Nucleation of superconductivity in a film in a reversing magnetic field

The linearized Ginzburg–Landau operator H = −∂²/∂x² + (−i∂/∂y − A(x))² + V(x) acts in the continuum strip, with ∂ψ/∂x = 0 at x = 0 and ∂ψ/∂x = −½ψ at x = 3. The field B = A′ is 1 for 0 < x < 1, −2 for 1 < x < 2 and 0 for 2 < x < 3, and A(0) = 0. V is 0.5 for 2 < x < 3, and otherwise 0. Enclose E, the bottom of the spectrum.

Bounds are rounded outwards (lower ones down, upper ones up), and the least values of G and the parabolas' minima are rounded down. Gaps come from the printed numbers.

Here A = x, −2x + 3 and −1 in turn. For ψ = e^(iky)f(x), the potential for f is (A − k)² + V, with lowest level E(k).

From above, take f = 45 − 8x − 4x² on 0 < x < 2.5, and 0 elsewhere.
x | ∫f² | ∫f′² | ∫Af² | ∫A²f²
0 to 1 | 23783/15 | 448/3 | 21419/30 | 47119/105
1 to 2 | 8903/15 | 1216/3 | 156 | 7089/35
2 to 2.5 | 439/15 | 1016/3 | −439/15 | 439/15
The best k is ⟨A⟩ ≈ 0.3807, with energy 0.4045 + 0.3082 − 0.1449 + 0.0066 (the last from V), so E ≤ 0.575.

At k = 0.4, for any continuous F, expanding ∫(f′ + Ff)² ≥ 0 bounds E(k) by the least of G = F′ − F² + (A − 0.4)² + V.
x | F | G | least
0 to 0.25 | 0.4x | 0.56 − 0.8x + 0.84x² | 0.412
0.25 to 0.5 | −0.01 + 0.44x | 0.5999 − 0.7912x + 0.8064x² | 0.405
0.5 to 0.75 | −0.01 + 0.44x | 0.5999 − 0.7912x + 0.8064x² | 0.405
0.75 to 1 | 0.05 + 0.36x | 0.5175 − 0.836x + 0.8704x² | 0.380
1 to 1.25 | −0.31 + 0.72x | 7.3839 − 9.9536x + 3.4816x² | 0.381
1.25 to 1.5 | −0.51 + 0.88x | 7.3799 − 9.5024x + 3.2256x² | 0.381
1.5 to 1.75 | −0.51 + 0.88x | 7.3799 − 9.5024x + 3.2256x² | 0.383
1.75 to 2 | −0.09 + 0.64x | 7.3919 − 10.2848x + 3.5904x² | 0.389
2 to 2.25 | 2.47 − 0.64x | −4.2809 + 3.1616x − 0.4096x² | 0.403
2.25 to 2.5 | 3.28 − x | −9.2984 + 6.56x − x² | 0.399
2.5 to 2.75 | 4.38 − 1.44x | −18.1644 + 12.6144x − 2.0736x² | 0.411
2.75 to 3 | 5.59 − 1.88x | −30.6681 + 21.0184x − 3.5344x² | 0.403
The boundary terms have the right sign, as F(0) = 0 ≥ 0 and F(3) = −0.05 ≤ 0.5, so E(0.4) ≥ 0.380, against an uncertified estimate of 0.487.

A ranges from −1 to 1, and beyond those k the potential only rises. In between, E(k) − k² is a minimum of functions linear in k, so it's concave and lies above its chords. Fine step potentials bound E(k) at each node:
k | E(k) ≥ | parabola below E back to the last node (rounded) | its minimum
−1 | 1.224 | – | –
−0.1 | 0.635 | k² + 0.4456k + 0.6696 | 0.619 at −0.22
0.1 | 0.535 | k² − 0.5000k + 0.5750 | 0.535 at 0.1
0.4 | 0.487 | k² − 0.6600k + 0.5910 | 0.482 at 0.33
1 | 0.848 | k² − 0.7983k + 0.6463 | 0.487 at 0.4
The weakest stretch, 0.1 to 0.4, gives E ≥ 0.482.

Finite elements at k = 0.353 give E ≤ 0.485456. Adding nodes where the bound is weakest, with each E(k) bounded to five places:
nodes | weakest k | lower | gap/max abs(B) | seconds
2 | 0.09 | 0.02 | 0.23 | 0.05
4 | −0.14 | 0.4791 | 0.0032 | 0.09
7 | 0.35 | 0.485366 | 4.5e-5 | 0.1
With 7 nodes, the parabolas stay above the unrounded upper bound outside [0.33, 0.4], so any minimizing k lies there.

At k = 0.353, ⟨x⟩ ≈ 0.78, ⟨(A − k)²⟩ ≈ 0.207 and E″ ≈ 1.6, and the regions hold 0.6875, 0.2775 and 0.0350 of the state (uncertified).